Ground state of 3 logarithmic charges on the real line beside 1 fixed charge

3 classical unit charges move on the real line, with the pair energy −ln|x − x′|. Each also has the energy U(x) = x²/2 − 2x − (1/2) ln|x|, from a displaced harmonic trap and a charge 1/2 fixed at 0. Find the lowest energy E₀, and how many charges lie on each side of 0.

Bounds, including the cost of any other n, are rounded outwards (lower ones down, upper ones up). Gaps come from the printed bounds.

With the order fixed, and the number n of charges left of 0, every term is convex, so the energy lies above its tangent plane and a stationary point is that sector's minimum. Following Stieltjes, let y = Π(x − x_i). The force on x_i from the other mobile charges is y″/(2y′), and must equal U′ = x − 2 − (1/2)/x. So xy″ + (−2x² + 4x + 1)y′ vanishes at all 3 zeros of y, and is a multiple of y. The leading power fixes the factor as −6x + λ, with λ still free.

Moving −6xy to the left leaves a tridiagonal eigenvalue problem for λ:
1 ↦ 6x
x ↦ 4x² + 4x + 1
x² ↦ 2x³ + 8x² + 4x
x³ ↦ 12x³ + 9x²
The leading minors of λ minus this matrix, by the three-term recursion, are
λ
λ² − 4λ − 6
λ³ − 12λ² + 10λ + 48
λ⁴ − 24λ³ + 136λ² − 468

The last has 4 real roots. Each gives a y with a different n, as isolating its zeros in interval arithmetic shows, so every sector is covered. Σx and E use the unrounded zeros.
λ | Σx | zeros | n | E, at least
−1.623 | 6.812 | 1.126, 2.256, 3.431 | 0 | −6.762539
2.343 | 4.829 | −0.315, 1.928, 3.216 | 1 | −5.2357
8.113 | 1.944 | −0.717, −0.141, 2.802 | 2 | −0.8508
15.168 | −1.584 | −1.066, −0.434, −0.084 | 3 | 6.9846
Each sector attains its E, so −6.762539 ≤ E₀ ≤ −6.762538, with n = 0. Any other n costs at least 1.5 more. For n = 0, y ≈ x³ − 6.812x² + 14.14x − 8.709.

Cluster bounds, for comparison. Averaging over all subsets of m charges, E is 6/(m(m − 1)) times the mean energy of a subset in the weaker field tU, with t = (m − 1)/2. The same equation gives a subset's minimum. The last column is the gap per pair, relative to the unit coupling.
m | t | best positions | minimum | factor | lower bound | gap
2 | 1/2 | 1.321, 3.213 | −2.51593 | 3 | −7.548 | 26%